Bounding H² instead of H: six Pauli strings on three qubits

Each site has a spin ½ with Pauli matrices X, Y, Z, and a string is a product of these. Enclose the lowest eigenvalue E₀ of
  (a) H = −2X₁ + 2Z₁ + 2X₁X₂ + 3X₁Z₂ + Z₁Z₂X₃ + 3X₁X₂Y₃
  (b) H = −2X₁ − Z₁ + X₁X₂ − X₁Z₂ − Z₁Z₂X₃ − X₁X₂Y₃
  (c) H = −X₁ + 4Z₁ − 3X₁X₂ + 3X₁Z₂ − 2Z₁Z₂X₃ + 3X₁X₂Y₃

Bounds are rounded outwards (lower ones down, upper ones up). Percentages come from the rounded numbers as printed.

(a) A sum Σ aP of mutually anticommuting strings squares to Σ a², so it is at least −√(Σ a²). Splitting the terms into such groups,
  −2X₁ + Z₁Z₂X₃ ≥ −√(4 + 1) = −√5
  2Z₁ + 3X₁Z₂ + 3X₁X₂Y₃ ≥ −√(4 + 9 + 9) = −√22
  2X₁X₂ ≥ −2
and E₀ ≥ −2 − √5 − √22 ≥ −8.9265.

In H², only commuting pairs leave cross terms:
  2(−2X₁)(2X₁X₂) = −8X₂
  2(−2X₁)(3X₁Z₂) = −12Z₂
  2(−2X₁)(3X₁X₂Y₃) = −12X₂Y₃
  2(2Z₁)(Z₁Z₂X₃) = 4Z₂X₃
  2(2X₁X₂)(Z₁Z₂X₃) = −4Y₁Y₂X₃
  2(2X₁X₂)(3X₁X₂Y₃) = 12Y₃
So H² = 31 − 8X₂ − 12Z₂ − 12X₂Y₃ + 4Z₂X₃ − 4Y₁Y₂X₃ + 12Y₃.

Grouping again,
  −12Z₂ − 12X₂Y₃ ≤ √(144 + 144) = 12√2
  4Z₂X₃ − 4Y₁Y₂X₃ + 12Y₃ ≤ √(16 + 16 + 144) = 4√11
  −8X₂ ≤ 8
Thus H² ≤ 39 + 12√2 + 4√11 and E₀ ≥ −8.3209.

For an upper bound, take the state (unnormalized, with Z = 1 on ↑):
  (1 + 3i)|↑↑↑⟩ − 3|↑↑↓⟩ + (−1 − 5i)|↑↓↑⟩ + (5 − i)|↑↓↓⟩ + 4i|↓↑↑⟩ + (−4 + i)|↓↑↓⟩ + (−2 − 7i)|↓↓↑⟩ + 7|↓↓↓⟩ on sites 1, 2 and 3, with ⟨X₁⟩ = 96/103, ⟨Z₁⟩ = −32/103, ⟨X₁X₂⟩ = −85/103, ⟨X₁Z₂⟩ = −48/103, ⟨X₁X₂Y₃⟩ = −83/103, ⟨Z₁Z₂X₃⟩ = −21/103
This gives ⟨H⟩ = −2·(96/103) + 2·(−32/103) + 2·(−85/103) + 3·(−48/103) − 21/103 + 3·(−83/103) = −840/103 ≤ −8.1553.

Hence −8.3209 ≤ E₀ ≤ −8.1553, a gap of 2.0% of the trial energy's depth below the spectrum's mean (at 0). Numerically (uncertified) E₀ ≈ −8.1909, so the lower bound has 79% of the slack.

(b) Grouping the terms,
  −2X₁ − Z₁ ≥ −√(4 + 1) = −√5
  −X₁Z₂ − Z₁Z₂X₃ − X₁X₂Y₃ ≥ −√(1 + 1 + 1) = −√3
  X₁X₂ ≥ −1
and E₀ ≥ −1 − √3 − √5 ≥ −4.9682.

The cross terms are
  2(−2X₁)(X₁X₂) = −4X₂
  2(−2X₁)(−X₁Z₂) = 4Z₂
  2(−2X₁)(−X₁X₂Y₃) = 4X₂Y₃
  2(−Z₁)(−Z₁Z₂X₃) = 2Z₂X₃
  2(X₁X₂)(−Z₁Z₂X₃) = 2Y₁Y₂X₃
  2(X₁X₂)(−X₁X₂Y₃) = −2Y₃
So H² = 9 − 4X₂ + 4Z₂ + 4X₂Y₃ + 2Z₂X₃ + 2Y₁Y₂X₃ − 2Y₃.

Grouping again,
  −4X₂ + 2Z₂X₃ + 2Y₁Y₂X₃ ≤ √(16 + 4 + 4) = 2√6
  4Z₂ + 4X₂Y₃ ≤ √(16 + 16) = 4√2
  −2Y₃ ≤ 2
Thus H² ≤ 11 + 4√2 + 2√6 and E₀ ≥ −4.6429.

For an upper bound, take the state:
  7|↑↑↑⟩ + (4 − 6i)|↑↑↓⟩ + (−4 − 2i)|↑↓↑⟩ + 4i|↑↓↓⟩ + (5 + i)|↓↑↑⟩ + (2 − 5i)|↓↑↓⟩ + (−3 − i)|↓↓↑⟩ + (−1 + 3i)|↓↓↓⟩ on sites 1, 2 and 3, with ⟨X₁⟩ = 99/106, ⟨Z₁⟩ = ⟨Z₁Z₂X₃⟩ = 31/106, ⟨X₁X₂⟩ = −85/106, ⟨X₁Z₂⟩ = 47/106, ⟨X₁X₂Y₃⟩ = 87/106
This gives ⟨H⟩ = −2·(99/106) − 31/106 − 85/106 − 47/106 − 31/106 − 87/106 = −479/106 ≤ −4.5188.

Hence −4.6429 ≤ E₀ ≤ −4.5188, a gap of 2.7% of the trial energy's depth below the spectrum's mean (at 0). Numerically E₀ ≈ −4.5377, so the lower bound has 85% of the slack.

(c) Grouping the terms,
  4Z₁ − 3X₁X₂ + 3X₁Z₂ ≥ −√(16 + 9 + 9) = −√34
  −2Z₁Z₂X₃ + 3X₁X₂Y₃ ≥ −√(4 + 9) = −√13
  −X₁ ≥ −1
and E₀ ≥ −1 − √13 − √34 ≥ −10.4366.

The cross terms are
  2(−X₁)(−3X₁X₂) = 6X₂
  2(−X₁)(3X₁Z₂) = −6Z₂
  2(−X₁)(3X₁X₂Y₃) = −6X₂Y₃
  2(4Z₁)(−2Z₁Z₂X₃) = −16Z₂X₃
  2(−3X₁X₂)(−2Z₁Z₂X₃) = −12Y₁Y₂X₃
  2(−3X₁X₂)(3X₁X₂Y₃) = −18Y₃
So H² = 48 + 6X₂ − 6Z₂ − 6X₂Y₃ − 16Z₂X₃ − 12Y₁Y₂X₃ − 18Y₃.

Grouping again,
  −6Z₂ − 6X₂Y₃ ≤ √(36 + 36) = 6√2
  −16Z₂X₃ − 12Y₁Y₂X₃ − 18Y₃ ≤ √(256 + 144 + 324) = 2√181
  6X₂ ≤ 6
Thus H² ≤ 54 + 6√2 + 2√181 and E₀ ≥ −9.4548.

For an upper bound, take the state:
  (1 + 2i)|↑↑↑⟩ + 2|↑↑↓⟩ + (1 + 3i)|↑↓↑⟩ + (3 − i)|↑↓↓⟩ + 4i|↓↑↑⟩ + (2 − 3i)|↓↑↓⟩ + (4 + 4i)|↓↓↑⟩ + 6|↓↓↓⟩ on sites 1, 2 and 3, with ⟨X₁⟩ = 46/63, ⟨Z₁⟩ = −34/63, ⟨X₁X₂⟩ = 5/7, ⟨X₁Z₂⟩ = −22/63, ⟨X₁X₂Y₃⟩ = −41/63, ⟨Z₁Z₂X₃⟩ = 38/63
This gives ⟨H⟩ = −46/63 + 4·(−34/63) − 3·(5/7) + 3·(−22/63) − 2·(38/63) + 3·(−41/63) = −194/21 ≤ −9.2380.

Hence −9.4548 ≤ E₀ ≤ −9.2380, a gap of 2.3% of the trial energy's depth below the spectrum's mean (at 0). Numerically E₀ ≈ −9.3097, so the lower bound has 67% of the slack.